Rydberg blockade on a 20-site patch of the square lattice, at detuning Δ = 0.5

20 atoms sit on a square grid of spacing 1 (dots are empty):
  1  2  3  4  .
  5  6  7  8  .
  9 10 11 12 13
 14 15 16 17 18
  .  . 19 20  .
A radius of 1.2 blockades 30 pairs. No such pair may be doubly excited. In units of half the Rabi frequency, H = −Σ σˣᵢ − Δk on the allowed configurations, where k counts excited atoms and Δ = 0.5. Bound the lowest energy E₀.

Bounds, including those on Hψ/ψ, ⟨k⟩ and the cliques' levels, are rounded outwards (lower ones down, upper ones up). Widths come from the printed bounds.

Keeping the blockade only inside the cliques {1,2}, {3,4}, {5,6}, {7,8}, {9,14}, {10,11}, {12,17}, {13,18}, {15,16}, {19,20} enlarges the space, which can only lower the energy. Each clique is then a superatom whose drive grows as √size, with lowest level −(0.5 + √(0.25 + 4×2))/2 > −1.687, so E₀ ≥ −10×1.687 = −16.87.

Off-diagonal elements are ≤ 0, so E₀ ≥ min Hψ/ψ for any ψ > 0 (Barta). The N(k) configurations with k excitations leave at most F(k) atoms free to be excited. Take ψ = 0.84ᵏ. Then Hψ/ψ (last column) is lowest for an excited set that leaves the most free:
k | N | such a set | its free atoms | F | −k/0.84 − 0.5k − 0.84F ≥
0 | 1 | {} | {1…20} | 20 | −16.8
1 | 20 | {1} | {3,4,6…20} | 17 | −15.98
2 | 160 | {18,20} | {1…12,14,15,16} | 15 | −15.99
3 | 667 | {13,17,19} | {1…11,14,15} | 13 | −16
4 | 1585 | {1,3,6,8} | {9,11,13…20} | 10 | −15.17
5 | 2212 | {1,3,6,8,9} | {11,13,15…20} | 8 | −15.18
6 | 1807 | {2,4,5,7,10,14} | {12,13,16…20} | 7 | −16.03
7 | 841 | {1,3,6,8,9,11,15} | {13,17,18,19,20} | 5 | −16.04
8 | 214 | {1,3,6,8,9,11,13,15} | {17,19,20} | 3 | −16.05
9 | 29 | {1,3,6,8,9,11,13,15,17} | {19} | 1 | −16.06
10 | 2 | {1,3,6,8,9,11,13,15,17,19} | {} | 0 | −16.91
So this ψ gives E₀ ≥ −16.91. From above, ψ = 0.8ᵏ weights the rows by N×0.64ᵏ ≈ 1, 12.8, 65.5, 175, 266, 238, 124, 37.0, 6.02, 0.522, 0.0231. The unrounded weights give ⟨k⟩ ≥ 4.297, so E₀ ≤ −(0.5 + 2/0.8)⟨k⟩ ≤ −12.89.

Now let ψ be any function of k. Barta gives E₀ ≥ −15.7 if every ratio r(k) = ψ(k+1)/ψ(k) has F(k)r(k) ≤ 15.7 − 0.5k − k/r(k−1). Rounding each down:
  r(0) = 15.7/20 → 0.785
  r(1) = (15.7 − 0.5 − 1/0.785)/17 → 0.8191
  r(2) = (15.7 − 1 − 2/0.8191)/15 → 0.8172
  r(3) = (15.7 − 1.5 − 3/0.8172)/13 → 0.8099
  r(4) = (15.7 − 2 − 4/0.8099)/10 → 0.8761
  r(5) = (15.7 − 2.5 − 5/0.8761)/8 → 0.9366
  r(6) = (15.7 − 3 − 6/0.9366)/7 → 0.8991
  r(7) = (15.7 − 3.5 − 7/0.8991)/5 → 0.8828
  r(8) = (15.7 − 4 − 8/0.8828)/3 → 0.8793
  r(9) = (15.7 − 4.5 − 9/0.8793)/1 → 0.9645
and finally 15.7 − 5 − 10/0.9645 ≈ 0.33 ≥ 0. This is a tridiagonal eigenproblem with squared off-diagonals (k+1)F(k) = 20, 34, 45, 52, 50, 48, 49, 40, 27, 10. Rayleigh's upper bound replaces F(k) by its mean (k+1)N(k+1)/N(k), giving 20, 2²×160/20 ≈ 32.0, 3²×667/160 ≈ 37.5, 4²×1585/667 ≈ 38.0, 5²×2212/1585 ≈ 34.9, 6²×1807/2212 ≈ 29.4, 7²×841/1807 ≈ 22.8, 8²×214/841 ≈ 16.3, 9²×29/214 ≈ 11.0, 10²×2/29 ≈ 6.90.

Barta's and Rayleigh's bounds, each optimized separately, with parameters counted after symmetry and widths relative to the 8.334 that driving provably gains below −5:
  ψ(k), from the two tridiagonal eigenvalues (10 parameters): [−15.6991, −12.9381], 33%
  a factor per excited atom (12 parameters): [−16.8615, −13.2421], 43%
  × a function of k (21 parameters, 0.1 s): [−15.6768, −13.2498], 29%
  × a factor per free atom (33 parameters, 0.4 s): [−13.9412, −13.2910], 7.8%
  × pair factors at distance 2 in the blockade graph (55 parameters, 2 s): [−13.8040, −13.2933], 6.1%
  eigenvector (all 7538 configurations): [−13.3341, −13.3340]

Eigenvectors also give E₀ ≥ −12.1513 at Δ = 0.25 and −14.7475 at 0.75. By concavity in Δ, the ground state's ⟨k⟩ lies between 4(13.334 − 12.1513) = 4.7308 and 4(14.7475 − 13.334) = 5.654.